A lower bound on the ²S energy of Ir⁶⁸⁺, starting from three moments of the distance between electrons

In Ir⁶⁸⁺, N = 9 electrons move around a fixed nucleus of charge Z = 77. In atomic units their nonrelativistic Hamiltonian is H = Σ h_i + Σ 1/r_ij, with h = −½∇² − Z/r and the second sum over the 36 pairs. We bound E, the lowest energy with total spin S = 1/2, orbital angular momentum L = 0 and even parity, in the continuum and not just in a basis set. H conserves those and the z components of S and L, so we fix them all. States and levels of H always mean those of this sector. Working is shown rounded, but the final bounds have been verified in interval arithmetic from the exact integrals. Bounds on E are rounded outwards, and the windows between them come from the printed numbers. Some other working uses unrounded values, so its last digits may not match, and a number printed as zero may only be small.

Shells and pairs
The levels of h are −Z²/2n², which is −2964.5 for the K shell (1s) and −741.125 for the L shell (2s and 2p). Call everything orthogonal to them external, or X. There h ≥ −Z²/18 = −329. The lowest occupation of the shells is K²L⁷, with a one-electron energy of −(15/8)Z² = −11116.875. Its only ²S term comes from the configuration 1s² 2s 2p⁶.

The mean of any function of r₁₂ in a pair state is a combination of the direct and exchange radial integrals F^k and G^k of its k-th Legendre component. For Z = 1 these are:
integral | r₁₂ | 1/r₁₂ | 1/r₁₂²
F⁰(1s,1s) | 35/16 | 5/8 | 2/3
F⁰(1s,2s) | 1007/162 | 17/81 | 0.09007
G⁰(1s,2s) | −896/19683 | 16/729 | 512/10935
F⁰(1s,2p) | 2549/486 | 59/243 | 0.08833
G¹(1s,2p) | −896/2187 | 112/2187 | 256/3645
F⁰(2s,2s) | 2167/256 | 77/512 | 4/105
F⁰(2s,2p) | 2001/256 | 83/512 | 17/420
G¹(2s,2p) | −837/256 | 45/512 | 3/56
F⁰(2p,2p) | 1815/256 | 93/512 | 11/210
F²(2p,2p) | −165/256 | 45/512 | 2/21

They scale as 1/Z, Z and Z². Here are the pair states at Z = 77, with the mean number of pairs that the ²S term has in each.
pair | number | integrals | ⟨r₁₂⟩ | ⟨1/r₁₂⟩ | ⟨1/r₁₂²⟩
1s² ¹S | 1 | F⁰ | 0.02841 | 48.12 | 3953
1s2s ¹S | 1/2 | F⁰ + G⁰ | 0.08014 | 17.85 | 811.6
1s2s ³S | 3/2 | F⁰ − G⁰ | 0.08132 | 14.47 | 256.4
1s2p ¹P° | 3 | F⁰ + (1/3)G¹ | 0.06634 | 20.01 | 662.5
1s2p ³P° | 9 | F⁰ − (1/3)G¹ | 0.06989 | 17.38 | 384.9
2s² ¹S | 0 | F⁰ | 0.1099 | 11.58 | 225.9
2s2p ¹P° | 3/2 | F⁰ + (1/3)G¹ | 0.08736 | 14.74 | 345.9
2s2p ³P° | 9/2 | F⁰ − (1/3)G¹ | 0.1157 | 10.23 | 134.1
2p² ¹S | 1 | F⁰ + (2/5)F² | 0.08873 | 16.69 | 536.4
2p² ³P | 9 | F⁰ − (1/5)F² | 0.09375 | 12.63 | 197.6
2p² ¹D | 5 | F⁰ + (1/25)F² | 0.09174 | 14.26 | 333.2
The pairs 2s² ¹S and 2p² ¹S have the same symmetry. The element between them, −G¹(2s,2p)/√3, is 0.02452 for r₁₂ and −3.907 for 1/r₁₂.

The upper bound
Summed over the pairs, the repulsion is 48.12 + (1/2)·17.85 + (3/2)·14.47 + 3·20.01 + 9·17.38 + (3/2)·14.74 + (9/2)·10.23 + 16.69 + 9·12.63 + 5·14.26 = 565, so the hydrogenic state has the energy −10552. With Z − q in place of Z in its orbitals, it has −(15/8)(Z² − q²) + 7.338(Z − q). That is least at q = 1.96, and gives E ≤ −10559. Hydrogenic orbitals with the separate charges 76.5 for 1s, 74.8 for 2s and 73.3 for 2p, made orthogonal in order of n, give E ≤ −10563.

A first lower bound
Bazley's inequality says that 1/r₁₂ ≥ Π(Π r₁₂ Π)⁻¹Π for any projector Π on pair states. For each pair we may choose Π according to where the other electrons are, since that commutes with everything that acts on the pair. Take Π to project on the KK, KL or LL pair states, whichever makes the number of K electrons 2. The resulting Hamiltonian conserves the occupation of the shells. With two K electrons, each pair within the K and L shells keeps a repulsion of 1/⟨r₁₂⟩. The exception is 2s² ¹S with 2p² ¹S, whose 2 × 2 matrix has to be inverted. That gives them 9.694 and 12.01, with −2.678 between them. All other pairs keep nothing.

In K²L⁷ the repulsion kept is 35.20 + (1/2)·12.48 + (3/2)·12.30 + 3·15.07 + 9·14.31 + (3/2)·11.45 + (9/2)·8.646 + 12.01 + 9·10.67 + 5·10.90 = 452, which gives an energy of −10664. In K²L⁶X, the K and L electrons must have spin 0 or 1. Of such terms, 1s² 2s² 2p⁴ ³P keeps the least repulsion, 35.20 + 12.48 + 3·12.30 + 2·15.07 + 6·14.31 + 9.694 + 2·11.45 + 6·8.646 + (1/3)·12.01 + 4·10.67 + (5/3)·10.90 = 350. In the same way, each other occupation that occurs in the sector has a floor under its energy.
occupation | one-electron energy ≥ | lowest term | repulsion kept | floor
K²L⁶X | −10705 | 1s² 2s² 2p⁴ ³P | 350 | −10355
K²L⁵X² | −10293 | 1s² 2s² 2p³ ⁴S° | 269 | −10024
KL⁸ | −8894 | – | 0 | −8894
KL⁷X | −8482 | – | 0 | −8482
KL⁶X² | −8070 | – | 0 | −8070
L⁸X | −6258 | – | 0 | −6258
L⁷X² | −5847 | – | 0 | −5847
Of the remaining occupations that symmetry doesn't rule out, K²L⁴X³ has the lowest floor, −9682.
Every floor is higher, so E ≥ −10665.

Spending the spare energy
The other occupations have energy to spare, and we can trade it for more repulsion in the lowest one. Write V = 1/r₁₂, W = Π(Π r₁₂ Π)⁻¹Π and Q = 1 − Π. Bazley's inequality loses Δ = ΠVΠ − W. For any operator Y, expanding (1 − r₁₂Y)†V(1 − r₁₂Y) ≥ 0 gives V ≥ Y + Y† − Y†r₁₂Y. With Y = (1 − τ)W + τVΠ, that is V ≥ ΠVΠ − (1 − τ)²Δ + τ(QVΠ + ΠVQ). The last term takes the pair out of Π, and we remove it by completing a square with any κ > 0:
V ≥ ΠVΠ − (1 − τ)²Δ − τ²σ²/κ − κQ, where σ² = ΠV²Π − (ΠVΠ)².
The best τ is Δκ/(Δκ + σ²), which recovers τΔ. In return, a pair that is outside Π now attracts with strength κ. We use this only where the other electrons' shells are those of K²L⁷ less a pair in Π, with its own κ and τ for KK, KL and LL pairs, and keep Bazley's inequality elsewhere.

For example, 1s2p ³P° has Δ = 17.38 − 1/0.06989 = 3.07 and σ² = 384.9 − 17.38² = 82.8. For small κ a class of pairs recovers about κΔ²/σ². Q can be divided as well. Let a pair with both electrons external pay κ′ in place of κ. If σ′² is the share of σ² that comes from such states, then σ²/κ becomes (σ² − σ′²)/κ + σ′²/κ′. Finding σ′² takes further exact integrals, beyond the three moments. Summed over the pairs:
pairs | Δ | σ² | σ′² | Δ²/σ²
KK | 12.9 | 1637 | 1136 | 0.10
KL | 48.4 | 1849 | 686 | 1.3
LL | 51.2 | 1560 | 924 | 1.7

Each other occupation pays for every pair whose removal leaves the same shells as removing a pair from K²L⁷. Its spare energy, the height of its floor above −10664, has to cover both that payment and the gain in the bound.
occupation | spare energy | payment
K²L⁶X | 309 | 2κ_KL + 6κ_LL
K²L⁵X² | 640 | κ′_LL
KL⁸ | 1771 | 8κ_KK + 28κ_KL
KL⁷X | 2183 | κ_KK + 7κ_KL
KL⁶X² | 2594 | κ′_KL
L⁸X | 4406 | 8κ_KK
L⁷X² | 4818 | κ′_KK

The occupation with the least to spare for each payment is K²L⁶X. A unit of its spare energy buys at first 1.3/2 = 0.63 from KL pairs or 1.7/6 = 0.28 from LL pairs, if κ′ = κ. It pays nothing for KK pairs, so only the other occupations limit κ_KK. We optimize the prices in several forms, to two digits, and note which occupation has the least left over.
form | κ_KK | κ_KL | κ_LL | κ′_KK | κ′_KL | κ′_LL | least left over | gain
all equal | 32 | 32 | 32 | 32 | 32 | 32 | K²L⁶X | 51
only KK pairs | 220 | 0 | 0 | 220 | 0 | 0 | KL⁸ | 8
only KK and KL pairs | 34 | 52 | 0 | 34 | 52 | 0 | KL⁸ | 31
only KK and LL pairs | 210 | 0 | 45 | 210 | 0 | 45 | K²L⁶X | 39
κ′ = κ in each class | 72 | 40 | 29 | 72 | 40 | 29 | K²L⁶X | 54
all free | 72 | 40 | 26 | 4700 | 2500 | 560 | K²L⁶X | 72

The proof
KK pairs: σ²/κ is 501/72 + 1136/4700 = 7.20, so take τ = 0.64 ≈ 12.9/(12.9 + 7.20). The loss is 0.36²·12.9 + 0.64²·7.20 = 4.62.
KL pairs: σ²/κ is 1162/40 + 686/2500 = 29.3, so take τ = 0.62 ≈ 48.4/(48.4 + 29.3). The loss is 0.38²·48.4 + 0.62²·29.3 = 18.3.
LL pairs: σ²/κ is 636/26 + 924/560 = 26.1, so take τ = 0.66 ≈ 51.2/(51.2 + 26.1). The loss is 0.34²·51.2 + 0.66²·26.1 = 17.3.
So K²L⁷ keeps a repulsion of 565 − 40 = 525, for an energy of −10592. After paying, the lowest other floors are −10355 − 2·40 − 6·26 = −10591 for K²L⁶X, −8894 − 8·72 − 28·40 = −10590 for KL⁸ and −10024 − 560 = −10584 for K²L⁵X².

Result
−10593 ≤ E ≤ −10563. The window of 30 is 5.3% of the hydrogenic state's repulsion, where Bazley's inequality alone left 102.